Onsager's lower bound for Gd²³⁺

Gd²³⁺ (niobium-like gadolinium) has 41 electrons and a fixed nucleus, with H = Σᵢ(−½∇ᵢ² − 64/rᵢ) + W (continuum, nonrelativistic, atomic units), where W sums 1/rᵢⱼ over 820 pairs. Bound its lowest energy E by replacing W with a one-electron potential.

Bounds are rounded outwards (lower ones down, upper ones up). Gaps and percentages come from the printed numbers.

The Hartree–Fock determinant [Kr] 4d⁵ ⁶S gives E ≤ −10594. Its repulsion, 2880, is a spherical Hartree energy of 3092 less X = 212 for exchange and self-interaction. Dropping W leaves hydrogenic shells with 2, 8, 18 and 13 electrons, so E ≥ −64²(2/2 + 8/8 + 18/18 + 13/32) = −13952.

Smear each electron into a unit cloud ∝ exp(−|x − xᵢ|²/s²). By Newton's theorem two clouds repel by at most 1/rᵢⱼ, and the 41 clouds minus any screening charge σ have positive Coulomb energy, a square that we drop. If σ is a sum of Gaussians with charges q and radii a,

W ≥ Σᵢu(rᵢ) − D,  u(r) = Σq erf(r/√(a² + s²))/r − 1/(√(2π)s),  D = ΣΣqq′/√(π(a² + a′²)).

The electrons are now independent, so E is at least the sum of the 41 lowest levels of −½∇² − 64/r + u, less D. One Gaussian, with q = 35.1, a = 0.18 and s = 0.057, makes u = 35.1 erf(r/√0.035649)/r − 1/(0.057√(2π)) and D = 35.1²/(0.18√(2π)) ≤ 2730.57. Sturm counts bound the levels from below, per electron: 1s² −1846.66, 2s² −327.41, 2p⁶ −322.55, 3s² −93.66, 3p⁶ −88.20, 3d¹⁰ −75.47, 4s² −46.74, 4p⁶ −44.49, 4d⁵ −39.86, so E ≥ −8314.38 − 2730.57 ≥ −11045.

Mean radii run from 0.024 to 0.55, so let each electron take, at each r, the allowed s that makes u largest. Each row refits the parameters (the first four rows start from the later ones), and its gap is measured from −10594.

Gaussians in σ | total charge | allowed widths | E ≥ | gap | gap/X | seconds
1 | 35.1 | 0.057 | −11045 | 451 | 2.13 | 0.5
4 | 40.86 | 0.05 | −10948 | 354 | 1.67 | 0.5
4 | 41.2 | 0.031, 0.089 | −10848 | 254 | 1.20 | 0.5
4 | 41.12 | 0.027, 0.06, 0.15 | −10820 | 226 | 1.07 | 0.7
1 | 33.4 | all | −10951 | 357 | 1.68 | 0.3
2 | 38.7 | all | −10811 | 217 | 1.02 | 0.4
3 | 40.6 | all | −10794 | 200 | 0.943 | 1
4 | 41 | all | −10793 | 199 | 0.939 | 2

Of the first row's gap, more Gaussians alone remove 22%, free widths alone 21%, and both 56%.

With the single width 0.05, (q, a) = (0.86, 0.054), (5.8, 0.071), (16.7, 0.17), (17.5, 0.44) gives D ≤ 2868.23 and, per electron, the lower bounds 1s² −1820.20, 2s² −318.01, 2p⁶ −309.37, 3s² −92.78, 3p⁶ −87.35, 3d¹⁰ −75.23, 4s² −41.01, 4p⁶ −38.72, 4d⁵ −34.14, so E ≥ −8079.64 − 2868.23 ≥ −10948.

The last row's (q, a) = (1.7, 0.023), (5.5, 0.065), (16.6, 0.17), (17.2, 0.46) gives D ≤ 3002.07 (the unrounded sum of self-energies near 50.1, 186, 647, 257 and cross terms near 153, 186, 71.6, 566, 230, 657). At a few radii, with one term for each Gaussian and the smeared electron's self-energy last, adding the terms as rounded:

r | best s | u(r) | screened charge 64 − ru
0.01 | 0.016 | 66 + 92 + 110 + 42 − 25 = 285 | 61.2
0.02 | 0.018 | 57 + 89 + 109 + 42 − 22 = 275 | 58.5
0.05 | 0.027 | 32.4 + 75.3 + 105.8 + 42.0 − 14.8 = 240.7 | 52.0
0.1 | 0.042 | 16.9 + 51.3 + 96.4 + 41.4 − 9.5 = 196.5 | 44.4
0.2 | 0.070 | 8.5 + 27.4 + 72.7 + 39.3 − 5.7 = 142.2 | 35.6
0.5 | 0.17 | 3.40 + 11.00 + 33.09 + 29.26 − 2.35 = 74.40 | 26.8
1 | 0.39 | 1.70 + 5.50 + 16.59 + 16.87 − 1.02 = 39.64 | 24.4

Its lowest levels, beside those of the bare nucleus:

subshell | electrons | −64²/2n² | level ≥ | running sum
1s | 2 | −2048 | −1777.67 | −3555.34
2s | 2 | −512 | −309.22 | −4173.78
2p | 6 | −512 | −296.93 | −5955.36
3s | 2 | −228 | −89.59 | −6134.54
3p | 6 | −228 | −83.91 | −6638.00
3d | 10 | −228 | −73.05 | −7368.50
4s | 2 | −128 | −36.11 | −7440.72
4p | 6 | −128 | −33.73 | −7643.10
4d | 5 | −128 | −29.39 | −7790.05

So E ≥ −7790.05 − 3002.07 ≥ −10793, and the gap of 199 is 1.9% of the upper bound's size and 6.9% of the repulsion. Deleting each Gaussian in turn, without refitting, costs 50, 225, 760 and 271.

Evaluating each step in the determinant splits the gap (uncertified):

source | first row | last row
smearing | 202.4 | 87.2
square: clouds about their mean | 150.4 | 109.0
square: that mean minus σ | 86.4 | 0.3
the rest: orbital relaxation, mesh and rounding | 11.8 | 2.5

The hole energy, u minus the potential of σ, stands in for exchange. Per electron:

orbital | ⟨r⟩ | s there | exchange | hole energy | ratio
1s | 0.024 | 0.019 | −22.3 | −33.8 | 1.5
2s | 0.10 | 0.042 | −8.98 | −15.6 | 1.7
2p | 0.085 | 0.037 | −8.89 | −17.4 | 2.0
3s | 0.26 | 0.088 | −4.31 | −7.78 | 1.8
3p | 0.25 | 0.085 | −4.17 | −8.17 | 2.0
3d | 0.22 | 0.076 | −3.94 | −8.60 | 2.2
4s | 0.55 | 0.19 | −1.97 | −3.80 | 1.9
4p | 0.55 | 0.19 | −1.77 | −3.82 | 2.2
4d | 0.55 | 0.19 | −1.71 | −3.76 | 2.2

Summed over the determinant's electrons, hole energies overshoot exchange by 23, 64, 78 and 26 in shells n = 1, 2, 3 and 4. The gap is 7.0 times the 4d orbital's binding energy, 28.4, far too coarse for ionization energies.